LiBe⁶⁺ at a bond length of 1, lowest π state: a moment bootstrap for the energy, and which identities to add

An electron moves around two fixed nuclei on the z axis: A, of charge 4, at z = −0.5, and B, of charge 3, at z = 0.5. Its distances are a from A and b from B. E is the lowest level with angular momentum 1 about the z axis. In atomic units, without the constant Coulomb energy between A and B,
  H = −∇²/2 + V, with V = −4/a − 3/b.
A large variational calculation gives E ≈ −4.54276 (computed), and the continuum for this symmetry starts at 0. The task is to prove a lower bound without a basis set.

Use the prolate spheroidal coordinates λ = a + b and μ = a − b, and let p = λ² − μ², so that λ ≥ 1, −1 ≤ μ ≤ 1 and V = 2μ/p − 14λ/p. The lowest state is unique and has no nodes beyond those that its symmetry forces, so it is χ times a function of λ and μ, where χ = x + iy. As ∇²χ = 0, ∇²(χf) = χΔf, where Δf = ∇²f + 2∇χ·∇f/χ. Then
  |∇λ|² = 4(λ² − 1)/p, |∇μ|² = 4(1 − μ²)/p, ∇λ·∇μ = 0, Δλ = 16λ/p, Δμ = −16μ/p.

Let ψ be the lowest state, ⟨X⟩ the mean of X with weight |ψ|², and g = ∇ ln(ψ/χ). For any function f, ⟨f(H − E)⟩ = 0, which after integrating by parts reads
  ⟨f|g|²/2 + f(V − E) − Δf/4⟩ = 0.
For any vector field Y, integrating by parts gives
  ⟨Y·g + div Y/2⟩ = 0,
where div includes the weight |χ|², so that div(h∇v) = ∇h·∇v + hΔv. Here Y and ∇f must stay bounded near the charges, have no jumps, and grow at most like a power, so that no boundary term is left. The bootstrap keeps a few of these identities, forgets that they come from a wave function, and allows any probability distribution of the configuration and of g that satisfies them. The bound is the lowest energy of any allowed distribution. An identity that this distribution already satisfies can't improve it alone. One that it violates may not either, if other distributions tie with it. To prove a bound, add the identities with multipliers, so that f and Y become sums. Completing the square in g gives
  ⟨f(V − E) − Δf/4 + div Y/2 − |Y|²/(2f)⟩ ≤ 0, provided that f ≥ 0.
So if the function in these brackets is nowhere negative with E₀ in place of E, then (E − E₀)⟨f⟩ ≥ 0, and E ≥ E₀. “Proved” means that this was verified rigorously for all configurations by Bernstein subdivision. Proved bounds are rounded down, and the gaps and their percentages come from the bounds and E as printed. Limits are for ε → 0⁺, and a vanishing probability can still add to a mean that is large there. The distributions are rounded, so they meet even the kept identities only to within about 3% of their terms.

Each round scans a list of 20 simple identities for single additions, taking each f with its matching Y. It also looks for groups, by adding all the identities up to some degree and, if they gain, dropping the least useful in turn. It sets aside additions that gain too little, are numerically doubtful, or would bring more than 6 new identities or 17 in all. Of the rest it keeps the one with the largest estimate of ln(old gap/new gap)/(n + 1), even if another has a better bound. Here n is the number of identities added, and the gap is to the computed E. Any other additions shown are picked afterwards, and only if their bounds are worse and don't nearly tie. The tests on the distributions also come afterwards, and play no part in the choice.

Start with (1) and (2):
  (1) f = 1: ⟨|g|²⟩/2 + 2⟨μ/p⟩ − 14⟨λ/p⟩ − E = 0.
  (2) Y = ∇λ: ⟨∇λ·g⟩ + 8⟨λ/p⟩ = 0.
With f = 1 and Y = 2∇λ, E ≥ −8 is proved, which leaves a gap of 3.5 to the computed E.
The allowed distribution with the lowest energy is about this one (computed), which no wave function has:
  probability 1 at λ = 1/ε + 1, μ = 0 (far away, in the midplane), with g = −2∇λ
  probability 2ε at λ = 1, μ = ε − 1 (at A), with g = −2∇λ

Round 1. Some of the candidate identities, tested on this distribution with E = −8:
  (3) f = λ: ⟨λ|g|²⟩/2 − 4⟨λ/p⟩ − 14⟨λ²/p⟩ + 2⟨λμ/p⟩ − E⟨λ⟩ = 0.
    Here the left side tends to +∞.
  (4) Y = λ∇λ: ⟨λ∇λ·g⟩ + 10⟨λ²/p⟩ − 2⟨1/p⟩ = 0.
    Here the left side tends to −∞.
  (5) f = μ: ⟨μ|g|²⟩/2 + 4⟨μ/p⟩ − 14⟨λμ/p⟩ + 2⟨μ²/p⟩ − E⟨μ⟩ = 0.
    Here the left side is 0 − 4.0 + 14.0 + 2.0 + 0 ≈ 12.0.
  (6) Y = μ∇λ: ⟨μ∇λ·g⟩ + 8⟨λμ/p⟩ = 0.
    Here the left side is 0 − 8.00 ≈ −8.00.
  (7) Y = ∇μ: ⟨∇μ·g⟩ − 8⟨μ/p⟩ = 0.
    Here the left side is 0 + 8.00 ≈ 8.00.
  (8) Y = μ∇μ: ⟨μ∇μ·g⟩ + 2⟨1/p⟩ − 10⟨μ²/p⟩ = 0.
    Here the left side is 0 + 2.0 − 10.0 ≈ −8.0.
  (9) Y = λ∇μ: ⟨λ∇μ·g⟩ − 8⟨λμ/p⟩ = 0.
    Here the left side is 0 + 8.00 ≈ 8.00.
Adding identities to those kept so far would give (computed):
  (3) and (4): E ≥ −7.3
  (5) and (6): E ≥ −6.9
  (7): E ≥ −6.1
  (8): E ≥ −4.9
  (9): E ≥ −6.7
Keep (8). With f = 1 and Y = 1.46∇λ − 0.7μ∇μ, E ≥ −4.88 is proved, which leaves a gap of 0.34.
The allowed distribution with the lowest energy is about this one (computed), which no wave function has:
  probability 1 at λ = 1.9, μ = −0.51 (0.70 from A), with g = −1.46∇λ − 0.36∇μ

Round 2. Some of the candidate identities, tested on this distribution with E = −4.88:
  (7) as above.
    Here the left side is −0.32 + 1.22 ≈ 0.90.
  (10) f = μ²: ⟨μ²|g|²⟩/2 − 2⟨1/p⟩ + 10⟨μ²/p⟩ − 14⟨λμ²/p⟩ + 2⟨μ³/p⟩ − E⟨μ²⟩ = 0.
    Here the left side is 0.88 − 0.60 + 0.78 − 2.07 − 0.08 + 1.27 ≈ 0.18.
  (11) Y = μ²∇λ: ⟨μ²∇λ·g⟩ + 8⟨λμ²/p⟩ = 0.
    Here the left side is −1.18 + 1.18 ≈ 0.00.
  (6) as above.
    Here the left side is 2.32 − 2.31 ≈ 0.01.
Adding identities to those kept so far would give (computed):
  (7): E ≥ −4.64
  (10) and (11): E ≥ −4.84
  (6): no gain (meaning under about 1% of what is left to gain)
Keep (7). With f = 1 and Y = 1.4∇λ + (0.3 − 0.482μ)∇μ, E ≥ −4.638 is proved, which leaves a gap of 0.095.
The allowed distribution with the lowest energy is about this one (computed), which no wave function has:
  probability 0.89 at λ = 1.94, μ = −0.37 (0.79 from A), with g = −1.4∇λ − 0.478∇μ
  probability 0.11 at λ = 1.95, μ = 0.98 (0.49 from B), with g = −1.4∇λ + 0.17∇μ

Round 3. Some of the candidate identities, tested on this distribution with E = −4.638:
  (5) as above.
    Here the left side is −0.60 − 0.21 + 1.43 + 0.14 − 1.03 ≈ −0.27.
  (6) as above.
    Here the left side is 0.810 − 0.817 ≈ −0.007.
  (3) as above.
    Here the left side is 6.2 − 2.2 − 15.0 − 0.2 + 9.0 ≈ −2.2.
  (4) as above.
    Here the left side is −8.6 + 10.7 − 0.6 ≈ 1.5.
  (11) as above.
    Here the left side is −1.10 + 1.10 ≈ 0.00.
  (10) as above.
    Here the left side is 0.79 − 0.57 + 0.71 − 1.93 + 0.05 + 1.06 ≈ 0.11.
Adding identities to those kept so far would give (computed):
  (3), (4), (5) and (6): E ≥ −4.601
  (11): no gain
  (5) and (6): E ≥ −4.622
  (10) and (11): E ≥ −4.628
Keep (3), (4), (5) and (6). Leaving one of them out would give, for example (computed):
  (3), (5) and (6) alone: E ≥ −4.622
  (3), (4) and (5) alone: E ≥ −4.616
With f = 1 + 0.264λ − 0.164μ and Y = (1.46 + 0.4λ − 0.2μ)∇λ + (0.355 − 0.74μ)∇μ, E ≥ −4.603 is proved, which leaves a gap of 0.060.
The allowed distribution with the lowest energy is about this one (computed), which no wave function has:
  probability 0.586 at λ = 1.93, μ = −0.52 (0.71 from A), with g = −1.46∇λ − 0.464∇μ
  probability 0.36 at λ = 1.73, μ = 0.38 (0.68 from B), with g = −1.49∇λ − 0.053∇μ
  probability 0.054 at λ = 2.8, μ = 1 (on the axis, 0.90 from B), with g = −1.51∇λ + 0.24∇μ
  probability 0.22ε at λ = 1/ε + 1, μ = 1 (far away, on the axis, on the side of B), with g = −1.52∇λ

Round 4. Some of the candidate identities, tested on this distribution with E = −4.603:
  (12) f = λ²: ⟨λ²|g|²⟩/2 + 2⟨1/p⟩ − 10⟨λ²/p⟩ − 14⟨λ³/p⟩ + 2⟨λ²μ/p⟩ − E⟨λ²⟩ = 0.
    Here the left side tends to +∞.
  (13) Y = λ²∇λ: ⟨λ²∇λ·g⟩ + 12⟨λ³/p⟩ − 4⟨λ/p⟩ = 0.
    Here the left side tends to −∞.
  (9) as above.
    Here the left side is −0.483 + 0.520 ≈ 0.037.
  (14) Y = λμ∇λ: ⟨λμ∇λ·g⟩ + 10⟨λ²μ/p⟩ − 2⟨μ/p⟩ = 0.
    Here the left side is −0.53 − 1.23 + 0.06 ≈ −1.70.
  (11) as above.
    Here the left side is −1.27 + 1.14 ≈ −0.13.
  (15) f = λμ: ⟨λμ|g|²⟩/2 + 2⟨λμ²/p⟩ − 14⟨λ²μ/p⟩ − E⟨λμ⟩ = 0.
    Here the left side is 0.41 + 0.28 + 1.72 + 0.09 ≈ 2.50.
Adding identities to those kept so far would give (computed):
  (12) and (13): E ≥ −4.558
  (9): E ≥ −4.599
  (14): no gain
  (11): E ≥ −4.599
  (14) and (15): no gain
Keep (12) and (13). With f = 1 − 0.023λ − 0.1066μ + 0.005λ² and Y = (1.2397 + 0.07λ − 0.15μ − 0.007λ²)∇λ + (0.231 − 0.48μ)∇μ, E ≥ −4.5585 is proved, which leaves a gap of 0.016.
The allowed distribution with the lowest energy is about this one (computed), which no wave function has:
  probability 0.41 at λ = 1.69, μ = −0.48 (0.61 from A), with g = −1.37∇λ − 0.449∇μ
  probability 0.22 at λ = 2.95, μ = −0.51 (1.2 from A), with g = −1.42∇λ − 0.462∇μ
  probability 0.19 at λ = 3.19, μ = 0.52 (1.3 from B), with g = −1.42∇λ + 0.02∇μ
  probability 0.18 at λ = 1.47, μ = 0.49 (0.49 from B), with g = −1.36∇λ + 0.0045∇μ

Round 5. Some of the candidate identities, tested on this distribution with E = −4.5585:
  (15) as above.
    Here the left side is −0.68 + 0.26 + 1.81 − 1.00 ≈ 0.39.
  (14) as above.
    Here the left side is 0.92 − 1.29 + 0.06 ≈ −0.31.
  (16) Y = λ²∇μ: ⟨λ²∇μ·g⟩ − 8⟨λ²μ/p⟩ = 0.
    Here the left side is −0.91 + 1.03 ≈ 0.12.
  (9) as above.
    Here the left side is −0.464 + 0.532 ≈ 0.068.
  (17) Y = μ³∇μ: ⟨μ³∇μ·g⟩ + 6⟨μ²/p⟩ − 14⟨μ⁴/p⟩ = 0.
    Here the left side is 0.029 + 0.423 − 0.236 ≈ 0.216.
Adding identities to those kept so far would give (computed):
  (14) and (15): E ≥ −4.5576
  (16): E ≥ −4.5580
  (9): E ≥ −4.5576
  (14): E ≥ −4.5576
  (17): E ≥ −4.5526
Keep (17). With f = 1 − 0.023λ − 0.0996μ + 0.005λ² and Y = (1.23836 + 0.07λ − 0.14μ − 0.007λ²)∇λ + (0.235 − 0.477μ + 0.027μ³)∇μ, E ≥ −4.553 is proved, which leaves a gap of 0.010.
The allowed distribution with the lowest energy is about this one (computed), which no wave function has:
  probability 0.443 at λ = 1.66, μ = −0.33 (0.67 from A), with g = −1.37∇λ − 0.39∇μ
  probability 0.23 at λ = 3, μ = −0.33 (1.3 from A), with g = −1.42∇λ − 0.39∇μ
  probability 0.15 at λ = 3.2, μ = 0.6 (1.3 from B), with g = −1.42∇λ + 0.049∇μ
  probability 0.12 at λ = 1.46, μ = 0.59 (0.44 from B), with g = −1.35∇λ + 0.045∇μ
  probability 0.032 at λ = 2.9, μ = −1 (on the axis, 0.95 from A), with g = −1.42∇λ − 0.637∇μ
  probability 0.025 at λ = 1.7, μ = −1 (on the axis, 0.35 from A), with g = −1.37∇λ − 0.637∇μ

Round 6. Some of the candidate identities, tested on this distribution with E = −4.553:
  (9) as above.
    Here the left side is −0.477 + 0.522 ≈ 0.045.
  (16) as above.
    Here the left side is −0.93 + 1.01 ≈ 0.08.
  (18) f = λ³: ⟨λ³|g|²⟩/2 + 6⟨λ/p⟩ − 18⟨λ³/p⟩ − 14⟨λ⁴/p⟩ + 2⟨λ³μ/p⟩ − E⟨λ³⟩ = 0.
    Here the left side is 51.0 + 3.2 − 42.1 − 79.5 − 0.5 + 65.7 ≈ −2.2.
  (19) Y = λ³∇λ: ⟨λ³∇λ·g⟩ + 14⟨λ⁴/p⟩ − 6⟨λ²/p⟩ = 0.
    Here the left side is −71.6 + 79.5 − 6.4 ≈ 1.5.
  (15) as above.
    Here the left side is −0.67 + 0.25 + 1.76 − 0.98 ≈ 0.36.
  (14) as above.
    Here the left side is 0.92 − 1.26 + 0.07 ≈ −0.27.
Adding identities to those kept so far would give (computed):
  (9), (16), (18) and (19): E ≥ −4.5487
  (14) and (15): E ≥ −4.5521
  (14): E ≥ −4.5522
Keep (9), (16), (18) and (19). Leaving one of them out would give, for example (computed):
  (9), (16) and (18) alone: E ≥ −4.5521
  (9), (18) and (19) alone: E ≥ −4.5492
With f = 1 + 0.463λ − 0.1367μ − 0.185λ² + 0.02321λ³ and Y = (1.3926 + 0.636λ − 0.192μ − 0.26λ² + 0.035λ³)∇λ + (0.2367 + 0.09λ − 0.6605μ − 0.02λ² + 0.034μ³)∇μ, E ≥ −4.549 is proved, which leaves a gap of 0.0062.
One more round was tried, but did not end in a better proved bound.

With 15 identities, the gap is 0.18% of the first one, and 0.14% of the binding energy.